Ising chain, with J₁, J₂, J₃, J₄, K and h

An infinite chain has spins σ = ±1. The energy is the sum over i of w = J₁σᵢ₋₁σᵢ + J₂σᵢ₋₂σᵢ + J₃σᵢ₋₃σᵢ + J₄σᵢ₋₄σᵢ + Kσᵢ₋₄σᵢ₋₂σᵢ − hσᵢ. Bound the least energy per site, E₀, over all sequences, for (J₁, J₂, J₃, J₄, K, h) = (1, −2, 2, 2, 1, 6), (−1, 2, 2, −1, −1, 1) and (−1, 1, 2, 2, 1, 2).

A sequence is a walk v → v′ on 16 states, the last four symbols, and w(x) is the cost of appending x. For any function u, u(v′) − u(v) telescopes, so E₀ ≥ min [w + u(v′) − u(v)] over all steps. Any cycle's mean cost is an upper bound, and the best u reaches the minimum mean cycle.

For (1, −2, 2, 2, 1, 6), no step is cheaper than appending + to −−+−, so E₀ ≥ −1 − 2 − 2 − 2 − 1 − 6 = −14.

v | w(+) | w(−)
++++ | −2 | 2
+++− | −4 | 4
++−+ | 0 | 0
++−− | −2 | 2
+−++ | −6 | 6
+−+− | −8 | 8
+−−+ | −4 | 4
+−−− | −6 | 6
−+++ | −8 | 8
−++− | −10 | 10
−+−+ | −2 | 2
−+−− | −4 | 4
−−++ | −12 | 12
−−+− | −14 | 14
−−−+ | −6 | 6
−−−− | −8 | 8

Write the state as abde. A linear program finds the best polynomial u of each degree.
Karp's algorithm finds the cycle (++++−+−), which gives E₀ ≤ −26/7. Gaps are relative to the full range of the energy per site, from the minimum to the maximum mean cycle, 82/7.
Degree 1, 4 coefficients: u = (a + 5b + 2e)/2 gives E₀ ≥ −7, a gap of 28%.
Degree 2, 10 coefficients: u = (25a + 47b + 33d + 41e − 6ab + 17ad − 6ae − 6bd + 11be − 6de)/14 gives E₀ ≥ −26/7. Then no excess Δ = w + u(v′) − u(v) + 26/7 is negative:

v | u | Δ(+) | Δ(−)
++++ | 75/7 | 12/7 | 0
+++− | 5 | 0 | 4/7
++−+ | 37/7 | 18/7 | 0
++−− | −15/7 | 6/7 | 4/7
+−++ | 29/7 | 0 | 32/7
+−+− | 11/7 | 0 | 48/7
+−−+ | −3 | 6/7 | 32/7
+−−− | −51/7 | 6/7 | 48/7
−+++ | 45/7 | 0 | 72/7
−++− | −1 | 0 | 88/7
−+−+ | 41/7 | 0 | 10/7
−+−− | −23/7 | 0 | 26/7
−−++ | −13/7 | 0 | 116/7
−−+− | −43/7 | 12/7 | 144/7
−−−+ | −29/7 | 0 | 54/7
−−−− | −71/7 | 12/7 | 82/7

Δ vanishes along +−+− → −+−+ → +−++ → −+++ → ++++ → +++− → ++−+ → +−+−, which repeats (++++−+−), so E₀ = (3J₂ + 3K − J₁ − J₃ − J₄ − 3h)/7 = −26/7. No other cycle ties. A cheapest fault, …(++++−+−) +− (++++−+−)…, pays 10/7 on −+−+ → +−+−. Now vary J₂ alone. As E₀ is concave, certificates at the crossings and limits (not shown) prove the whole table.

a ground state | E₀ | range
(+−) | J₂ − 1 | J₂ ≤ −13/4
(++++−+−) | (3J₂ − 20)/7 | −13/4 ≤ J₂ ≤ −3/2
(++++−−) | (−12 − J₂)/3 | −3/2 ≤ J₂ ≤ 6
(+++−−) | (−12 − 3J₂)/5 | 6 ≤ J₂ ≤ 11
(++−−) | 2 − J₂ | J₂ ≥ 11

For (−1, 2, 2, −1, −1, 1), no step is cheaper than appending + to +−−+, so E₀ ≥ −1 − 2 − 2 − 1 + 1 − 1 = −6.

v | w(+) | w(−)
++++ | 0 | 0
+++− | 2 | −2
++−+ | −2 | 2
++−− | 0 | 0
+−++ | −4 | 4
+−+− | −2 | 2
+−−+ | −6 | 6
+−−− | −4 | 4
−+++ | 4 | −4
−++− | 6 | −6
−+−+ | −2 | 2
−+−− | 0 | 0
−−++ | 0 | 0
−−+− | 2 | −2
−−−+ | −6 | 6
−−−− | −4 | 4

Karp's algorithm finds the cycle (++−−−), which gives E₀ ≤ −16/5. Gaps are relative to the full range, 36/5.
Degree 1, 4 coefficients: nothing is gained, and the gap stays at 39%.
Degree 2, 10 coefficients: u = (4a + 4b + 5d + 4e + 2ab − 4ae − 2bd)/5 gives E₀ ≥ −16/5. Then no excess Δ = w + u(v′) − u(v) + 16/5 is negative:

v | u | Δ(+) | Δ(−)
++++ | 13/5 | 16/5 | 16/5
+++− | 13/5 | 4 | 0
++−+ | 7/5 | 4/5 | 24/5
++−− | 7/5 | 0 | 0
+−++ | 1 | 0 | 24/5
+−+− | 1 | 4/5 | 8/5
+−−+ | −9/5 | 4/5 | 48/5
+−−− | −9/5 | 0 | 24/5
−+++ | 9/5 | 8 | 0
−++− | −7/5 | 12 | 0
−+−+ | 3/5 | 8/5 | 28/5
−+−− | −13/5 | 4 | 4
−−++ | 9/5 | 16/5 | 0
−−+− | −7/5 | 36/5 | 0
−−−+ | −1 | 0 | 44/5
−−−− | −21/5 | 12/5 | 36/5

Δ vanishes along +−−− → −−−+ → −−++ → −++− → ++−− → +−−−, which repeats (++−−−), so E₀ = (J₁ − 3J₂ − 3J₃ + J₄ + 3K + h)/5 = −16/5. No other cycle ties. A cheapest fault, …(++−−−) ++−−++−−− (++−−−)…, pays 4/5 on +−−+ → −−++. Now vary K alone.

a ground state | E₀ | range
(++−−−−) | K − 1 | K ≤ −4
(++−−−) | (3K − 13)/5 | −4 ≤ K ≤ −2/3
(++−−) | −3 | −2/3 ≤ K ≤ 0
(+++−−) | (−15 − 3K)/5 | 0 ≤ K ≤ 10/3
(++++−−) | (−5 − 3K)/3 | K ≥ 10/3

For (−1, 1, 2, 2, 1, 2), no step is cheaper than appending + to −−++, so E₀ ≥ −1 + 1 − 2 − 2 − 1 − 2 = −7.

v | w(+) | w(−)
++++ | 3 | −3
+++− | 5 | −5
++−+ | −1 | 1
++−− | 1 | −1
+−++ | −1 | 1
+−+− | 1 | −1
+−−+ | −5 | 5
+−−− | −3 | 3
−+++ | −3 | 3
−++− | −1 | 1
−+−+ | −3 | 3
−+−− | −1 | 1
−−++ | −7 | 7
−−+− | −5 | 5
−−−+ | −7 | 7
−−−− | −5 | 5

Karp's algorithm finds the cycle (++++−−−), which gives E₀ ≤ −29/7. Gaps are relative to the full range, 64/7.
Degree 1, 4 coefficients: u = (b + d)/2 gives E₀ ≥ −6, a gap of 20%.
Degree 2, 10 coefficients: u = (3a + 21b + 7d + 7e − 11ad − be + 2de)/14 gives E₀ ≥ −29/7. Then no excess Δ = w + u(v′) − u(v) + 29/7 is negative:

v | u | Δ(+) | Δ(−)
++++ | 2 | 50/7 | 0
+++− | 6/7 | 74/7 | 0
++−+ | 16/7 | 0 | 4/7
++−− | 12/7 | 20/7 | 0
+−++ | −6/7 | 50/7 | 8
+−+− | −16/7 | 54/7 | 36/7
+−−+ | −4/7 | 0 | 60/7
+−−− | −10/7 | 0 | 36/7
−+++ | 22/7 | 0 | 34/7
−++− | 2 | 24/7 | 34/7
−+−+ | 2/7 | 0 | 32/7
−+−− | −2/7 | 20/7 | 4
−−++ | 2/7 | 0 | 90/7
−−+− | −8/7 | 4/7 | 10
−−−+ | −18/7 | 0 | 88/7
−−−− | −24/7 | 0 | 64/7

Δ vanishes along +−−− → −−−+ → −−++ → −+++ → ++++ → +++− → ++−− → +−−−, which repeats (++++−−−), so E₀ = (3J₁ − J₂ − 5J₃ − 5J₄ − 3K − h)/7 = −29/7. No other cycle ties. A cheapest fault, …(++++−−−) ++++−−++++−−− (++++−−−)…, pays 20/7 on ++−− → +−−+. Now vary J₂ alone.

a ground state | E₀ | range
(+−) | 1 + J₂ | J₂ ≤ −9/2
(++++−−−−) | −7/2 | −9/2 ≤ J₂ ≤ −7/2
(++++−−−) | (−28 − J₂)/7 | −7/2 ≤ J₂ ≤ 7/2
(++++−−) | (−10 − J₂)/3 | 7/2 ≤ J₂ ≤ 5
(+++−−) | (−10 − 3J₂)/5 | 5 ≤ J₂ ≤ 10
(++−−) | 2 − J₂ | J₂ ≥ 10